Bounds on the spread of a 5σ hole in HSiN

HSiN is linear, in the order H–Si–N along z. It has Si–H = 1.49 Å and Si–N = 1.57 Å. Ĥ is the Coulomb Hamiltonian of 10 electrons (12 more are frozen) in 9 orbitals: 5σ² 6σ² 7σ² 2π⁴ of Hartree–Fock (RHF) in cc-pVDZ, and the 4 virtual combinations closest to the STO-3G space. Its rounded integrals define a finite-basis problem, not the continuum one. Energies are in eV, with totals counted from E(RHF) = −343.798 Eh. The Fock levels are 5σ −27.76 (72% on N), 6σ −18.36 (50% on Si), 7σ −12.26 (74% on N), 2π −9.97 (62% on N), 8σ 4.88 (45% on Si), 3π 5.49 (63% on Si) and 9σ 21.27 (61% on Si). Percentages are uncertified weights of orbitals on atoms and, below, of vectors in excitations i → a of the RHF determinant (only the largest are listed).

ψ is the lowest of 1436 ¹A₁ states (in C₂v). An electron is suddenly removed from 5σ. Bound the probability F(t) that the ion is left less than t above ψ, from k Lanczos steps on the normalized hole state. Their diagonal and off-diagonal elements a_k and b_k are fixed by its first 2k energy moments (ψ comes from an untimed, verified diagonalization). Bounds are rounded outwards. Widths are taken from the printed bounds; other table entries, intermediate steps and diagnostics use unrounded values.

The 5σ spin orbital has occupation 0.9936, and its hole spreads over 2308 ²A₁ states with mean a₁ = 28.477, against Koopmans' 27.76. The variance, b₁² = 7.212², is 36% 5σ 2π → 3π, 14% 5σ 7σ → 8σ and 8.4% 5σ² → 8σ. By Cantelli, F(20) ≤ 7.212²/(7.212² + 8.477²) < 0.421 and F(44) ≥ 15.523²/(7.212² + 15.523²) ≈ 0.822.

With a₂ = 44.636 and b₂ = 15.902, the orthonormal polynomials at t = 32 are p₁ = 3.523/7.212 = 0.4885 and p₂ = (−12.636×0.4885 − 7.212)/15.902 = −0.8417. So a line at 32 can hold at most 1/(1 + 0.4885² + 0.8417²) ≈ 0.514. It does so when the Lanczos matrix is extended to 3×3 with the diagonal element 32 − 15.902×0.4885/(−0.8417) ≈ 41.2, which gives the rounded weights 0.4567 at 22.5, 0.5136 at 32 and 0.0296 at 59.9. By the Chebyshev–Markov–Stieltjes inequalities, its weight below t, without and with that line, encloses the true one: F(32) is in [0.456, 0.971]. No gap is needed.

The chain goes on with (a, b) = (50.5, 24.8), (61.4, 31.3), …, and 32 steps take 160 ms. The table bounds F(t), and its last row the most that any cell of a fine partition of the energy axis can hold:
t | k = 1 | k = 2 | k = 4 | k = 8 | k = 16 | k = 32
20 | [0, 0.421] | [0, 0.236] | [0, 0.196] | [0.005, 0.119] | [0.008, 0.097] | [0.021, 0.032]
24 | [0, 0.723] | [0, 0.663] | [0.001, 0.626] | [0.013, 0.517] | [0.047, 0.358] | [0.126, 0.178]
26 | [0, 0.895] | [0, 0.893] | [0.033, 0.825] | [0.051, 0.796] | [0.098, 0.706] | [0.138, 0.551]
28 | [0, 0.996] | [0.077, 0.947] | [0.154, 0.915] | [0.266, 0.876] | [0.360, 0.854] | [0.565, 0.819]
30 | [0.042, 1] | [0.277, 0.962] | [0.334, 0.946] | [0.486, 0.908] | [0.648, 0.871] | [0.760, 0.836]
32 | [0.192, 1] | [0.456, 0.971] | [0.500, 0.960] | [0.624, 0.928] | [0.758, 0.883] | [0.800, 0.857]
36 | [0.520, 1] | [0.664, 0.985] | [0.716, 0.974] | [0.772, 0.955] | [0.824, 0.919] | [0.849, 0.897]
44 | [0.822, 1] | [0.830, 1] | [0.876, 0.993] | [0.894, 0.987] | [0.922, 0.979] | [0.944, 0.973]
any one line | ≤ 1 | ≤ 0.92 | ≤ 0.81 | ≤ 0.75 | ≤ 0.65 | ≤ 0.55

Diagonalization (uncertified) finds the main lines 0.11 at 21.48 (60% 6σ 2π → 3π), 0.070 at 25.12 (22% 2π³ → 8σ 3π), 0.26 at 26.26 (24% 5σ hole) and 0.18 at 27.43 (25% 6σ 2π² → 3π²). The widest interval left, at t = 26, is 0.26 eV from the line at 26.26. No line has half the weight, but 32 steps do not prove it.

For each hole, the same bounds on F at a window's two ends bound the weight in it:
hole | occupation | a₁ | b₁ | k | heaviest Ritz line | window | weight in it
5σ | 0.994 | 28.48 | 7.21 | 32 | 0.398 at 27.37 | 25 to 29 | [0.445, 0.697]
6σ | 0.985 | 18.36 | 4.22 | 32 | 0.688 at 16.65 | 15 to 19 | [0.780, 0.836]
7σ | 0.972 | 13.32 | 6.62 | 32 | 0.855 at 11.02 | 9 to 13 | [0.854, 0.856]
2π | 0.958 | 11.26 | 4.88 | 32 | 0.932 at 10.10 | 8 to 12 | [0.932, 0.933]